100 bosons in a tilted double well with repulsion: bounds from sums of squares

100 bosons share two modes, with hopping 30, energy offset 50 and on-site interaction U = 1. S_z is half the population difference, and a constant is dropped. On the 101 states of S = 50, with [S_x, S_y] = iS_z,
H = S_z² − 60 S_x + 50 S_z.
Bound the lowest eigenvalue E.

Bounds are rounded outwards (lower ones down, upper ones up). Gaps and percentages come from the printed numbers, unless stated otherwise.

A coherent state along the unit vector n has ⟨S_x²⟩ = 2475 n_x² + 25, so ⟨H⟩ = 2475 n_z² − 3000 n_x + 2500 n_z + 25. At n = (√0.9039, 0, −0.31), E ≤ −3364.36. At the unrounded minimum the curvatures of ⟨H⟩/S are 63.077 and 152.65, so harmonic fluctuations would lower its −3364.372 by (√152.65 − √63.077)²/4, to −3369.241 (uncertified). With m the projection on the unrounded best n, the states m = 49 and 48 lie 108 and 215 above m = 50, and |⟨50|H|48⟩| ≈ 31.8. Mixing m ≥ 48 gives E ≤ −3368.987, m ≥ 46 gives E ≤ −3369.285 and m ≥ 42 gives E ≤ −3369.304.

Berezin–Lieb. H is an integral over coherent-state projectors, which resolve the identity, of a function found by S_x → 51 n_x and S_x² → 51·51.5 n_x² − 25.5. So E is at least that function's minimum on the sphere. The function is 2626.5 n_z² − 3060 n_x + 2550 n_z − 25.5. Adding 1602.165 (n² − 1) and completing squares, E ≥ −25.5 − 1602.165 − 1530²/1602.165 − 1275²/4228.665 ≥ −3473.19.

Real squares. Adding 0.624 times the Casimir S_x² + S_y² + S_z² = 2550 gives H + 1591.2 = 0.624 S_x² + 0.624 S_y² + 1.624 S_z² − 60 S_x + 50 S_z. Completing each square, E ≥ −1591.2 − 30²/0.624 − 25²/1.624 ≥ −3418.36. Equality would need the sharp values S_x ≈ 48.1, S_y = 0 and S_z ≈ −15.4, against ΔS_y ΔS_z ≥ |⟨S_x⟩|/2 ≈ 24.05.

Complex squares are positive too, and bring in the commutators:
A = 0.621 S_x − 0.121 iS_y − 29.508, A†A = 0.385641 S_x² + 0.014641 S_y² − 36.648936 S_x + 0.075141 S_z + 870.722064,
B = 1.621 S_z − 0.984 iS_y + 24.9395, B†B = 0.968256 S_y² + 2.627641 S_z² − 1.595064 S_x + 80.853859 S_z + 621.97866025.
With 0.621 times the Casimir,
H + 1583.55 = 0.621 S_x² + 0.621 S_y² + 1.621 S_z² − 60 S_x + 50 S_z = A†A/0.621 + B†B/1.621 + r S_y² − 29.508²/0.621 − 24.9395²/1.621,
where r = 0.621 − 0.121²/0.621 − 0.984²/1.621 ≈ 0.00010 > 0. So E ≥ −1583.55 − 29.508²/0.621 − 24.9395²/1.621 ≥ −3369.380.

Diagonalization gives E ≤ −3369.30452, which is about 4.93 below the best coherent state's −3364.372. Gaps are shares of that 4.93. The ground state's unrounded moments give ⟨A†A/0.621⟩ ≈ 0.067, ⟨B†B/1.621⟩ ≈ 0.0039 and ⟨r S_y²⟩ ≈ 0.0040. The harmonic estimate is too high by 1.3%. The best sums of squares of polynomials of degree d in the spin give these bounds, beside the (uncertified) moments of their dual solutions. Each row has its own certificate, which isn't printed, so d = 1 can beat the rounded squares above.
d | operators | E ≥ | gap | ⟨S_x²⟩ | ⟨S_y²⟩ | ⟨S_z²⟩ | ⟨S_x⟩ | ⟨S_z⟩ | time
1 | 4 | −3369.37540 | 1.4% | 2259.72 | 39.15 | 251.13 | 47.52 | −15.39 | 30 ms
2 | 9 | −3369.30453 | 0.00020% | 2259.88 | 38.88 | 251.24 | 47.52 | −15.39 | 90 ms
exact | – | −3369.30453 | – | 2259.88 | 38.88 | 251.24 | 47.52 | −15.39 | –

For other spins, with the linear terms multiplied by S/50, the energy, that scale and each method's gap are below. The row S = 50 uses the figures above, and the others unrounded ones.
S | E ≤ | scale | Berezin–Lieb | real squares | d = 1 | d = 2
25/2 | −207.25 | 1.21 | 2176% | 1005% | 5.9% | ≤0.01%
25 | −837.89 | 2.45 | 2129% | 998% | 2.9% | ≤0.01%
50 | −3369.30 | 4.93 | 2107% | 995% | 1.4% | 0.00020%
100 | −13512.63 | 9.90 | 2094% | 993% | 0.72% | ≤0.01%